Casimir bounds for Fe₆ as a doubly bridged pair of triangles

All 6 sites are Fe³⁺ (s = 5/2). H = Σ J Sᵢ·Sⱼ over 8 bonds (model values, cm⁻¹):
J = 50 on 1–2, 1–3, 2–3, 4–5, 4–6, 5–6
J = 10 on 2–5, 3–4
Bound E₀, the lowest of its 46,656 energies, by splitting H into solvable pieces.

Bounds are rounded outwards (lower ones down, upper ones up). Gaps, the slack and its shares come from the printed numbers.

If H is a sum of pieces, E₀ is at least the sum of their lowest eigenvalues. S(A) sums the spins on the sites A, so S(A)² = Σ s(s+1) + 2Σ Sᵢ·Sⱼ. Two such spins of sizes a and b, coupled to c (written a ⊗ b → c), have S(A)·S(B) = [c(c+1) − a(a+1) − b(b+1)]/2. Images are under the 4 symmetries generated by (2 3)(4 5) and (1 6)(2 4)(3 5).

Minimizing each bond, E₀ ≥ −6×50×(5/2)×(5/2 + 1) − 2×10×(5/2)×(5/2 + 1) = −2800. That would need S₂·S(1,3,5) = −3×8.75 = −26.25, below its minimum −21.25.

A star is a site with some of its neighbours. A linear program shares the couplings among stars:
  5 S₂·S(1,3,5) ≥ −5×(5/2)×(15/2 + 1) = −106.25; likewise S₃·S(1,2,4), S₄·S(3,5,6) and S₅·S(2,4,6)
  25 S₁·S(2,3) ≥ −25×(5/2)×(5 + 1) = −375; likewise S₆·S(4,5)
  20 S₂·S(1,3) ≥ −20×(5/2)×(5 + 1) = −300; likewise S₃·S(1,2), S₄·S(5,6) and S₅·S(4,6)
Pairs in several pieces get their full J: 25 + 20 + 5 = 50 on 1–2; 2×20 + 2×5 = 50 on 2–3; 2×5 = 10 on 2–5 (and pairs equivalent by symmetry). So E₀ ≥ −4×106.25 − 2×375 − 4×300 = −2375. No weights do better: ⟨Sᵢ·Sⱼ⟩ = −7.5 on 1–2, 1–3, 2–3, 4–5, 4–6, 5–6; −6.25 on 2–5, 3–4 obeys all such inequalities at this energy. But it makes S(1,2,3)² = 26.25 + 2×(−3×7.5) = −18.75, below its minimum 0.75.

Adding triangles:
  25 S(1,2,3)² ≥ 25×(1/2)×(3/2) = 18.75; likewise S(4,5,6)²
  10 S₂·S₅ ≥ −10×(5/2)×(5/2 + 1) = −87.5; likewise S₃·S₄
Subtract the squares' s(s+1) terms, 150×8.75 = 1312.5. So E₀ ≥ 2×18.75 − 2×87.5 − 1312.5 = −1450. Bicliques such as S(2,4)·S(3,5) gain nothing.

S(A)², S(B)² and S(A)·S(B) commute, so mixed pieces are solvable too, bonded or not:
  5 S₂·S(1,3,5) + 1.15 S(1,3,5)² is least at 5/2 ⊗ 9/2 → 2: 5×(−13.75) + 1.15×24.75 = −40.2875 [4 images]
  40.8 S₁·S(2,3) + 20 S(2,3)² is least at 5/2 ⊗ 3 → 1/2: 40.8×(−10) + 20×12 = −168 [2 images]
  −2.3 S₂·S(4,6) + 0.95 S(4,6)² is least at 5/2 ⊗ 3 → 11/2: −2.3×7.5 + 0.95×12 = −5.85 [4 images]
Pairs in several pieces get their full J: 40.8 + 5 + 2.3 + 1.9 = 50 on 1–2; 2.3 − 2.3 = 0 on 1–4; 40 + 2×5 = 50 on 2–3; 2×2.3 − 2×2.3 = 0 on 2–4; 2×5 = 10 on 2–5 (and pairs equivalent by symmetry). Subtract the squares' s(s+1) terms, 101.4×8.75 = 887.25. So E₀ ≥ −4×40.2875 − 2×168 − 4×5.85 − 887.25 = −1407.8.

Any state's mean energy bounds E₀ from above. A collinear state with 2, 4 down frustrates 1–3, 5–6 and gives −4×312.5 − 2×62.5 + 2×312.5 = −750. In a coupled state Sᵢ acts as gᵢS(A) (projection theorem), with g = 1 at first. Joining A to B adds the energy K times the product S(A)·S(B), where K = Σ J gᵢgⱼ over the bonds between them:
  S₁ with S₃, 5/2 ⊗ 5/2 → 2: product (6 − 8.75 − 8.75)/2 = −5.75, K = 50, energy −287.5; g scales by 1/2 and 1/2.
  S₄ with S₆, 5/2 ⊗ 5/2 → 2: product (6 − 8.75 − 8.75)/2 = −5.75, K = 50, energy −287.5; g scales by 1/2 and 1/2.
  S(4,6) with S₅, 2 ⊗ 5/2 → 1/2: product (0.75 − 6 − 8.75)/2 = −7, K = 2×50×(1/2) = 50, energy −350; g scales by (6 − 7)/0.75 = −4/3 and 7/3.
  S(1,3) with S₂, 2 ⊗ 5/2 → 1/2: product (0.75 − 6 − 8.75)/2 = −7, K = 2×50×(1/2) = 50, energy −350; g scales by (6 − 7)/0.75 = −4/3 and 7/3.
  S(1,2,3) with S(4,5,6), 1/2 ⊗ 1/2 → 0: product (0 − 0.75 − 0.75)/2 = −0.75, K = 10×(7/3)×(7/3) + 10×(−2/3)×(−2/3) = 530/9, energy −265/6.
So E₀ ≤ −2×287.5 − 2×350 − 265/6 = −7915/6, with S = 0.

method | certified E₀ | relative gap to −1362.3
8 bonds | ≥ −2800.0 | 106%
+ 18 stars | ≥ −2375.0 | 74%
+ 2 triangles | ≥ −1450.0 | 6.4%
+ 1 biclique | ≥ −1450.0 | 6.4%
10 pieces as above | ≥ −1407.8 | 3.3%
best mixed pieces found (<0.1 s) | ≥ −1407.6 | 3.3%
SDP, ⟨O†O⟩ ≥ 0 for O linear in the spins (6 moments, <0.1 s) | ≥ −1487.6 | 9.2%
SDP, O quadratic (45 moments, <0.1 s) | ≥ −1386.6 | 1.8%
collinear | ≤ −750.0 | 45%
coupled | ≤ −1319.1 | 3.2%
diagonalization (blocks ≤ 609, 0.3 s) | −1362.4 to −1362.3 | 0

Uncertified ⟨Sᵢ·Sⱼ⟩, averaged over images, in the ground state (coupled state in brackets): −4.33 (−4.63) on 1–2, −3.91 (−3.50) on 2–3, −5.31 (−2.21) on 2–5. The last split's slack, −1362.3 + 1407.8 = 45.5, divides among its pieces by how far their means in that state (from unrounded correlations) exceed their minima:
piece | mean | minimum | share with images
40.8 S₁·S(2,3) + 20 S(2,3)² | −159.4 | −168 | 38%
5 S₂·S(1,3,5) + 1.15 S(1,3,5)² | −36.45 | −40.2875 | 34%
−2.3 S₂·S(4,6) + 0.95 S(4,6)² | −2.6 | −5.85 | 29%
Rounding makes the shares total 101%.

Diagonalization finds S = 0 for the ground state. It puts other total spins, led by 1, above −1340.9, so at least 21.4 cm⁻¹ higher.